At which order in the interaction does each density-matrix bound fail? H₂CP⁻, (8e, 7o)

The model geometry is planar C2v, with these bond lengths in Å: C–P 1.68; each C–H 1.12. Angle: H1–C–H2 110°. H is the Coulomb Hamiltonian of 8 electrons in the 7 active orbitals of a ¹A₁ CASSCF/def2-SVP solution, with 8 inner orbitals (5 a₁, 1 b₁, 2 b₂) kept full. The orbitals listed are the canonical Hartree–Fock orbitals of this H. This finite model is defined by its integrals in double precision, and its lower bounds say nothing about the continuum.

Orbitals (C2v labels; main atomic weights):
1 (a₁): σ(C–H); H 1s 43%, C 2s 29%
2 (b₂): σ(C–H); H 1s 50%, C 2p 50%
3 (a₁): on P; P 3s 48%, P 3p 36%
4 (b₁): π(C–P); C 2p 58%, P 3p 41%
5 (b₁): π*(C–P); P 3p 57%, C 2p 42%
6 (a₁): σ*(C–H); H 1s 52%, C 2s 28%
7 (b₂): σ*(C–H); H 1s 45%, C 2p 41%, non-valence 11%

The determinant Φ with occupations |2222000⟩ lies at −379.5418 hartree. E is H's lowest singlet eigenvalue, in millihartree (mEh) from there, and −E will be called the correlation energy. Now let F be Φ's Fock operator and H(λ) = F + λ(H − F), with integrals again in double precision. E(λ) is its lowest singlet eigenvalue minus ⟨Φ|H(λ)|Φ⟩. How do the lower bounds on E(λ)/λ² depend on λ?

Energy bounds are rounded outwards (lower ones down, upper ones up). The gaps and percentages that follow come from the printed numbers.

⟨H⟩ is linear in the one- and two-electron density matrices (the moments), so its minimum under conditions that every state obeys is a lower bound, here certified in interval arithmetic. The minimizing moments are called the optimum. With annihilators a, occupations n = a†a and their total N, ⟨B†B⟩ ≥ 0 for any linear combination B of monomials aa (D), a†a† (Q) or a†a (G). For aaa (T1) or a†aa (T2), the three-electron terms cancel in ⟨B†B + BB†⟩ ≥ 0. The moments are spin-invariant, and obey the sum rules ⟨X(N − 8)⟩ = ⟨XS_z⟩ = 0 for X = 1 or a†a.

The orbital energies are −531, −312, −210, −98, 401, 806, 905 mEh. As λ → 0, E/λ² tends to the MP2 energy. In it, moving electrons i,j → a,b gives −c(x² + y² − xy)/Δ, with the repulsion integrals x = (i,a|j,b) and y = (i,b|j,a), the rise Δ in orbital energies, and c = 1, 2 or 4 orderings of the indices. The largest terms are:
4,4 → 5,5: (4,5|4,5) = 118, so −118²/998 = −14.0
1,2 → 6,7: (1,6|2,7) = −93 and (1,7|2,6) = −48, so −4×(93² + 48² − 93×48)/2554 = −10.2
2,2 → 7,7: (2,7|2,7) = 115, so −115²/2434 = −5.4
1,4 → 5,6: (1,5|4,6) = −19 and (1,6|4,5) = −55, so −4×(19² + 55² − 19×55)/1836 = −5.1
2,4 → 5,7: (2,5|4,7) = 7 and (2,7|4,5) = 49, so −4×(7² + 49² − 7×49)/1716 = −4.9
1,1 → 6,6: (1,6|1,6) = 112, so −112²/2674 = −4.7
2,2 → 6,6: (2,6|2,6) = 66, so −66²/2236 = −1.9
From unrounded integrals, all terms add up to −50.57 (uncertified).

Bounds on E/λ², from above by the numerically exact full-CI state Ψ, with each gap as a share of that correlation energy. Pauli caps each spin orbital at one electron, and – was not solved.
λ | weight of Φ | upper | D+Pauli | DQ | DG | DQG | DQG+T1 | DQG+T1+T2
1/32 | 0.99997 | −50.993 | −51075 (100061%) | −186.4 (266%) | −56.22 (10%) | −53.44 (4.8%) | −51.462 (0.92%) | –
1/16 | 0.99988 | −51.423 | −25950 (50364%) | −187.7 (265%) | −56.73 (10%) | −53.90 (4.8%) | −51.891 (0.91%) | –
1/8 | 0.9995 | −52.3149 | −13394 (25503%) | −190.3 (264%) | −57.79 (10%) | −54.87 (4.9%) | −52.782 (0.89%) | −52.3154 (0.00096%)
1/4 | 0.9977 | −54.2292 | −7124 (13037%) | −196.0 (261%) | −60.11 (11%) | −56.98 (5.1%) | −54.710 (0.89%) | −54.2319 (0.0050%)
1/2 | 0.9891 | −58.7036 | −4007 (6726%) | −209.3 (257%) | −65.69 (12%) | −61.98 (5.6%) | −59.297 (1.0%) | −58.7219 (0.031%)
1 | 0.930 | −71.7808 | −2400 (3244%) | −249.6 (248%) | −82.79 (15%) | −76.85 (7.1%) | −73.060 (1.8%) | −71.9257 (0.20%)
2 | 0.281 | −140.739 | −1505 (969%) | −508 (261%) | −168.4 (20%) | −147.78 (5.0%) | −143.62 (2.0%) | −141.374 (0.45%)
−1/2 | 0.9941 | −44.8812 | −6179 (13667%) | −168.7 (276%) | −49.26 (9.8%) | −47.01 (4.7%) | −45.505 (1.4%) | −44.8880 (0.015%)
−1 | 0.981 | −40.5887 | −3466 (8439%) | −163.0 (302%) | −44.73 (10%) | −42.79 (5.4%) | −41.488 (2.2%) | −40.6223 (0.083%)
seconds at λ = 1 | – | – | 0.05 | 0.08 | 0.1 | 0.1 | 0.3 | 1.2

If a gap in E goes as λᵖ, then doubling λ multiplies the gap in E/λ² by 2ᵖ⁻².
conditions | λ | p
D+Pauli | 1/32 to 1/16 | 2 + log₂(25898.577/51024.007) = 1.0
DQ | 1/32 to 1/16 | 2 + log₂(136.277/135.407) = 2.0
DG | 1/32 to 1/16 | 2 + log₂(5.307/5.227) = 2.0
DQG | 1/32 to 1/16 | 2 + log₂(2.477/2.447) = 2.0
DQG+T1 | 1/32 to 1/16 | 2 + log₂(0.468/0.469) = 2.0
DQG+T1+T2 | 1/4 to 1/2 | 2 + log₂(0.0183/0.0027) = 4.8
To judge by these couplings: D+Pauli fails already at first order; DQ, DG, DQG and DQG+T1 get the second-order (MP2) term wrong; DQG+T1+T2 has an error that falls much faster than λ².

An eigenvalue is the least value of a condition's mean square over B with coefficients of norm 1. These are uncertified, like the moments below (– if above −10⁻⁵).
λ | 1/8 | 1/4 | 1/2 | 1 | 2 | −1/2 | −1
G at the DQ optimum | −0.011 | −0.046 | −0.19 | −0.75 | −1.8 | −0.12 | −0.32
T1 at the DQG optimum | −0.00005 | −0.00019 | −0.00086 | −0.0040 | −0.045 | −0.00042 | −0.0012
T2 at the DQG optimum | −0.00006 | −0.00027 | −0.0012 | −0.0060 | −0.073 | −0.00075 | −0.0019

At λ = 1/4, the DQ optimum violates G, for example on orbitals 6, 7 [σ*(C–H)]. Take B₁ = a†₆↑a₇↓ and B₂ = a†₇↑a₆↓.
rounded mean of | Ψ | DQ
B₁†B₁ = (1−n₆↑)n₇↓ = n₇↓ − n₆↑n₇↓ | 0.0003 | −0.0004
B₂†B₂ = n₆↓(1−n₇↑) = n₆↓ − n₆↓n₇↑ | 0.0003 | −0.0004
B₁†B₂ = a†₇↓a₆↑a†₇↑a₆↓ = −a†₇↑a†₇↓a₆↓a₆↑ | −0.0002 | −0.0017
The last column's −0.0004 for B₁ is already impossible, and the cross term makes it worse. For B = B₁ + B₂, ⟨B†B⟩ = −0.0004 − 0.0004 − 2×0.0017 = −0.0042, against 0.0002 in Ψ.

At λ = 1/4, the DQG optimum violates T1, for example on orbitals 1 [σ(C–H)], 5 [π*(C–P)] and 6 [σ*(C–H)]. For B = a₆↑a₅↓a₁↑ (braces are anticommutators), {B†, B} = n₁↑n₅↓n₆↑ + (1−n₁↑)(1−n₅↓)(1−n₆↑) = 1 − n₁↑ − n₅↓ − n₆↑ + n₁↑n₅↓ + n₁↑n₆↑ + n₅↓n₆↑ has the mean 0.00007 in Ψ, but −0.00008 in that optimum.

At λ = 1/4, the DQG optimum violates T2, for example on orbitals 1, 2 [σ(C–H)], 5 [π*(C–P)] and 6, 7 [σ*(C–H)]. Take B₁ = a†₇↓a₆↓a₅↑ and B₂ = a†₂↓a₅↑a₁↓.
rounded mean of | Ψ | DQG
{B₁†, B₁} = n₅↑n₆↓(1−n₇↓) + (1−n₅↑)(1−n₆↓)n₇↓ = n₇↓ + n₅↑n₆↓ − n₅↑n₇↓ − n₆↓n₇↓ | 0.00041 | 0.00033
{B₂†, B₂} = n₁↓(1−n₂↓)n₅↑ + (1−n₁↓)n₂↓(1−n₅↑) | 0.00036 | 0.00011
{B₁†, B₂} = −[n₅↑ + (1−n₅↑)]a†₂↓a†₆↓a₇↓a₁↓ = −a†₂↓a†₆↓a₇↓a₁↓ | −0.00032 | −0.00030
In the last column the cross term's size exceeds the Cauchy–Schwarz limit √(0.00033×0.00011) = 0.00019. For B = B₁ + B₂, ⟨B†B + BB†⟩ = 0.00033 + 0.00011 − 2×0.00030 = −0.00016, against 0.00013 in Ψ.

At λ = 2, the DQ optimum violates G, for example on orbitals 1, 2 [σ(C–H)] and 6, 7 [σ*(C–H)]. Take B₁ = a†₆↓a₇↓ and B₂ = a†₁↑a₂↑.
rounded mean of | Ψ | DQ
B₁†B₁ = (1−n₆↓)n₇↓ = n₇↓ − n₆↓n₇↓ | 0.148 | −0.121
B₂†B₂ = (1−n₁↑)n₂↑ = n₂↑ − n₁↑n₂↑ | 0.141 | −0.126
B₁†B₂ = a†₇↓a₆↓a†₁↑a₂↑ = a†₁↑a†₇↓a₆↓a₂↑ | 0.104 | 0.462
The last column's −0.126 for B₂ is already impossible, and the cross term makes it worse. For B = B₁ − B₂, ⟨B†B⟩ = −0.121 − 0.126 − 2×0.462 = −1.171, against 0.081 in Ψ.

At λ = −1, the DG optimum violates Q, for example on orbitals 4 [π(C–P)] and 5 [π*(C–P)]. Take B₁ = a†₅↑a†₅↓ and B₂ = a†₄↑a†₄↓.
rounded mean of | Ψ | DG
B₁†B₁ = (1−n₅↑)(1−n₅↓) = 1 − n₅↑ − n₅↓ + n₅↑n₅↓ | 0.9871 | 0.9870
B₂†B₂ = (1−n₄↑)(1−n₄↓) = 1 − n₄↑ − n₄↓ + n₄↑n₄↓ | 0.0070 | 0.0064
B₁†B₂ = a₅↓a₅↑a†₄↑a†₄↓ = a†₄↑a†₄↓a₅↓a₅↑ | 0.0826 | 0.0869
In the last column the cross term's size exceeds the Cauchy–Schwarz limit √(0.9870×0.0064) = 0.0795. For B = B₁ − 10B₂, ⟨B†B⟩ = 0.9870 + 100×0.0064 − 20×0.0869 = −0.1110, against 0.0351 in Ψ.

The DQ gap is 16 times the DG gap with repulsion (λ = 1), and 30 times it with attraction (λ = −1).